Sum-rule bounds on the polarizability of FBO

FBO is linear, in the order F–B–O along z. It has F–B = 1.29 Å and B–O = 1.21 Å. Ĥ is the Coulomb Hamiltonian of 6 electrons (16 more are frozen) in 6 orbitals: 7σ² 2π⁴ of Hartree–Fock (RHF) in aug-cc-pVDZ, and the 3 virtual combinations spanning their coupled response to an electric field along z. Its rounded integrals define a finite-basis problem, not the continuum one. Energies are in Eh, with totals counted from E(RHF) = −199.096 Eh. The Fock levels are 7σ −0.640 (89% on O), 2π −0.526 (78% on O), v₁ 0.249 and v₂ 0.330. Percentages are uncertified weights of orbitals on atoms and, below, of vectors in excitations i → a of the RHF determinant (only the largest are listed).

ψ is the lowest of 55 ¹A₁ states (in C₂v). An excited state n, at ω above it, has strength s = |⟨n|Z|ψ⟩|², where Z sums the electrons' coordinates. Bound α_zz = 2Σs/ω in atomic units, from the sums m_k = Σsωᵏ, which are expectation values in ψ, and a sharp floor under ω. Bounds are rounded outwards. Widths are taken from the printed bounds; other table entries, intermediate steps and diagnostics use unrounded values.

Z takes ψ into 54 excited ¹A₁ states, as 76% 2π → v₁ and 23% 7σ → v₂. The lowest (97% 2π → v₁) has ω ≥ Δ = 0.425. Both ψ and Δ come from an untimed diagonalization, and are then verified. The sums are m₀ = 3.94886, m₁ = 2.38872, m₂ = 1.49683 and m₃ = 1.00046. Putting every ω at Δ gives Unsöld's α_zz ≤ 2m₀/Δ = 7.8977/0.425 ≈ 18.6. The mean is a₁ = m₁/m₀ = 0.60491, so by convexity α_zz ≥ 7.8977/0.60491 ≈ 13.05. With the variance b₁² = m₂/m₀ − a₁² ≈ 0.01313, the worst case is a 2×2 matrix with elements a₁, b₁ and a* that has one level at Δ. That needs a* = 0.425 + 0.01313/(0.60491 − 0.425) ≈ 0.4980, so α_zz ≤ 7.8977/(0.60491 − 0.01313/0.4980) ≈ 13.66. From m₃ the true element is a₂ ≈ 1.227, and 7.8977/(0.60491 − 0.01313/1.227) ≈ 13.291 is a lower bound again. In general the sums through m_2k fix k Lanczos steps, and α_zz = 2m₀/(a₁ − b₁²/(a₂ − b₂²/…)). As the derivatives of 1/ω alternate in sign, this is too low when cut off after a_k (Gauss), and too high when closed by the a* that puts a pole at Δ (Radau):
k | a_k | b_k | a* | α_zz ≥ | ≤ | width/middle
1 | 0.6049 | 0.1146 | 0.4980 | 13.05 | 13.66 | 4.6%
2 | 1.227 | 0.3445 | 0.5878 | 13.291 | 13.339 | 0.36%
3 | 1.771 | 0.8971 | 1.105 | 13.304 | 13.316 | 0.090%
4 | 1.923 | 0.9241 | 1.469 | 13.3095 | 13.3127 | 0.024%

The 4 steps take 0.3 ms. At k = 2, Gauss puts the rounded strengths 3.827 at 0.584 and 0.122 at 1.248, and Radau 0.272 at 0.425, 3.607 at 0.603 and 0.070 at 1.392. The uncertified spectrum's main lines are 2.62 at 0.561 (94% 2π → v₁), 1.22 at 0.643 (97% 7σ → v₂) and 0.0712 at 1.203 (66% 2π² → v₁²). Radau's pole at Δ gives 9.6% of its bound, but that level is dark. The upper side has 58% of the unrounded slack. The oscillator strengths sum to 2m₁ = 4.78, against 6 active electrons.

For comparison, coupled Hartree–Fock with all electrons and all of aug-cc-pVDZ gives α_zz = 18.9 (uncertified). At a frequency ν < 0.425, 2/ω becomes 1/(ω − ν) + 1/(ω + ν). At k = 4, the ν² coefficient of α_zz lies in [38.87, 39.06], and α_zz(ν) in:
ν | k = 1 | k = 2 | k = 4
0.13 | [13.68, 14.53] | [13.974, 14.054] | [14.0012, 14.0084]
0.26 | [16.0, 18.3] | [16.53, 16.84] | [16.599, 16.644]
0.38 | [21.5, 38.9] | [22.8, 26.4] | [23.17, 23.99]

Changing F–B from 1.29 Å, with new orbitals:
F–B | Δ | m₀ | a₁ | b₁ | α_zz at k = 1 | at k = 4
1.10 Å | 0.447 | 3.885 | 0.6160 | 0.111 | [12.61, 13.13] | [12.8267, 12.8289]
1.50 Å | 0.416 | 4.066 | 0.5975 | 0.114 | [13.60, 14.25] | [13.8662, 13.8690]

So α_zz rises at each step from 1.10 Å to 1.50 Å.